Weighted clusters for the SU(4) Heisenberg model on a four-coordinated tetragonal net, J = (1, 0.4)

SU(4) spins, each with four colours, sit on an infinite four-coordinated tetragonal net. Its 3D cell has four sites (A1 to A4), and A4(0,0,1) is A4 shifted by (0,0,1) cells. Each cell's eight bonds form two symmetry classes:
class 1, J₁ = 1: A1–A2, A1–A4(0,0,1), A2–A3, A3–A4 (making chains)
class 2, J₂ = 0.4: A1–A2(0,−1,−1), A1–A4(1,0,1), A2–A3(1,0,−1), A3–A4(0,1,0) (making chains)
H = Σ J Pᵢⱼ counts each bond once. Pᵢⱼ swaps two sites' colours. Bound the ground-state energy per site, e.

Bounds are rounded outwards (lower ones down, upper ones up), and a tiny safety margin can shift even round values. Unless stated otherwise, gaps and percentages come from the printed numbers.

Let p₁, p₂ be the means of ⟨P⟩ over each class. Then e = p₁ + 0.4 p₂. The contents of Young diagrams with at most four rows show p₁ ≥ −1 on a bond and 2p₁ + 2p₂ ≥ −3 on a four-arm star (A1, A2, A4(0,0,1), A2(0,−1,−1), A4(1,0,1)). Multiplying by 0.6 and 0.2 and summing gives e ≥ −1.2000.

Any state bounds e from above. These repeat a unit along the given cell vectors, perhaps with commuting or disjoint gates on top, so that interval arithmetic can evaluate them on the infinite lattice.
optimized unit | repeated by | e ≤
four unentangled spins | (1,0,0) (0,1,0) (0,0,1) | 10⁻⁶
two 8-site clusters | (1,0,0) (0,2,0) (0,0,2) | −0.6527
two 8-site clusters joined by four 2-site gates | (1,0,0) (0,2,0) (0,0,2) | −0.6932

For Anderson's cluster bound, spread one cell's total couplings, 4 for p₁ and 1.6 for p₂, over the matching terms in a cluster, to make an operator W. Averaged over its symmetry copies, ⟨W⟩ = 4e in the ground state, so e ≥ λ/4 for its lowest eigenvalue λ. The weights can be tuned, and other terms added with weights that cancel over equivalent places, since neither changes that average. These are four of 28 clusters tried with tuned weights, each the best trade-off of bound and simplicity in its size range, except III, picked as a weaker contrast:
I, a class-1 bond with four of its six neighbours: A1, A2, A3, A4(0,0,1), A3(1,0,−1), A4(1,0,1)
II, A1 with its four neighbours and two further sites: A1, A2, A4(0,0,1), A2(0,−1,−1), A4(1,0,1), A3, A3(0,0,1)
III, an octagon: A1, A2, A3, A4, A3(0,−1,0), A4(0,−1,0), A1(0,−1,−1), A2(0,−1,−1)
IV, a class-1 bond with its six neighbours and two further sites: A1, A2, A3, A4(0,0,1), A3(1,0,−1), A4(1,0,1), A1(0,1,1), A2(0,−1,−1), A4, A3(0,0,1)

The table has certified lower bounds on e, with the number of free weights in brackets. The gap is from a row's best bound to the best trial state's energy, relative to 1.0432, that state's depth below the infinite-temperature energy 0.35.
cluster | sites | bonds by class | equal weights | tuned weights | added pair terms | added three-site terms | gap | seconds
I | 6 | 3+2 | −1.1390 | −1.0938 (1) | none free | none free | 38% | 0.2
II | 7 | 4+2 | −1.0424 | −0.9747 (1) | −0.9714 (2) | −0.9677 (4) | 26% | 0.3
III | 8 | 6+2 | −1.2126 | −1.2126 (1) | none free | none free | 50% | 0.2
IV | 10 | 5+4 | −1.0269 | −0.9279 (3) | −0.8984 (9) | not run | 20% | 3
On IV, tuned weights close 30% of the gap from −1.0269 and added pair terms 8.8%. The 7 sites of II beat the 8 of III by 0.2449.

Number the sites of IV from 1 to 10. Each row's terms share its weight evenly.
for | terms | equal weight | mean in a ground state of that W | tuned weight
p₁ | 1–2 | 0.8 | −0.235 | 2
p₁ | 1–4, 2–3 | 1.6 | −0.761 | 1.5
p₁ | 3–9, 4–10 | 1.6 | −0.930 | 0.5
p₂ | 1–6, 2–5 | 0.8 | −0.758 | 0.8
p₂ | 1–8, 2–7 | 0.8 | −0.758 | 0.8
Equal weights let p₁ be −0.930 on 3–9 but −0.235 on the equivalent 1–2. Tuning gives these two terms the weights 0.25 and 2.0, and both means become −0.706 in a mixture of the tuned W's lowest states. For the Young diagrams [3,3,2,2], [4,2,2,2], [6,2,1,1], [5,2,2,1], [5,3,1,1], W's lowest levels are −3.7117, −3.7108, −3.6781, −3.6649, −3.6609, and no other sector goes below the least of them. With these rounded weights, interval Cholesky factorization proves W ≥ −3.7117, so e ≥ −0.9280. The table's −0.9279 comes from a separate certificate, with the weights tuned to seven decimals.

That optimum still tells apart operators that the lattice makes equivalent. Added terms equalize the sets (a), (b) and (c) in turn, each the best of up to four tried, using three of the six further free weights.
set | added terms | mean just before its turn | weight
(a) | P on 1–5, 2–6 | 0.277 | 0.14
(a) | P on 3–7, 4–8 | −0.470 | −0.14
(b) | P on 1–7, 2–8 | 0.072 | 0.14
(b) | P on 3–5, 4–6 | −0.327 | −0.14
(c) | P on 1–3, 2–4 | −0.267 | −0.29
(c) | P on 1–10, 2–9 | −0.134 | 0.29
The five earlier weights are now 1.77, 2.05, 0.18, 0.8, 0.8. With this rounding, W ≥ −3.6031, so e ≥ −0.9008, a gain of 0.0272. With unrounded weights, the three steps bring 65.4%, 15.4% and 19.2% of the gain. The table's −0.8984 comes from a separate certificate, with all nine free weights tuned to seven decimals.

The best lower bound is the table's entry for IV with added pair terms, whose certificate isn't printed. So −0.8984 ≤ e ≤ −0.6932, which is 0.6932 to 0.8984 below the unentangled state's 0. Diagonalizing 8 sites with periods (1,1,0) (1,−1,−1) (0,0,1) gives an uncertified −0.9214, which the lower bound rules out for the infinite lattice.
uncertified mean | optimum of cluster IV | best trial state | difference × coefficient in e
p₁ | −0.7539 | −0.7679 | −0.0140
p₂ | −0.3610 | 0.1865 | 0.2190
The last column adds up to 0.2050, which differs from cluster IV's gap of 0.2052 owing to rounding.

Retuning cluster II, without added terms, at other values of J₂ gives these bounds, beside its uncertified means:
J₂ | e ≥ | p₁ | p₂
−0.2 | −0.9940 | −0.88 | 0.59
0 | −0.9001 | −0.90 | 0.27
0.2 | −0.9001 | −0.86 | −0.18
0.6 | −1.1288 | −0.62 | −0.84
0.8 | −1.3055 | −0.56 | −0.93
1.2 | −1.7001 | −0.50 | −1.00
Used as a trial state at another J₂, the original ground state has energy e + (p₂)(J₂ − 0.4), which can't be below that row's bound. Since e ≤ −0.6932, J₂ = −0.2 gives p₂ ≤ (−0.9940 + 0.6932)/(−0.6) ≤ 0.502.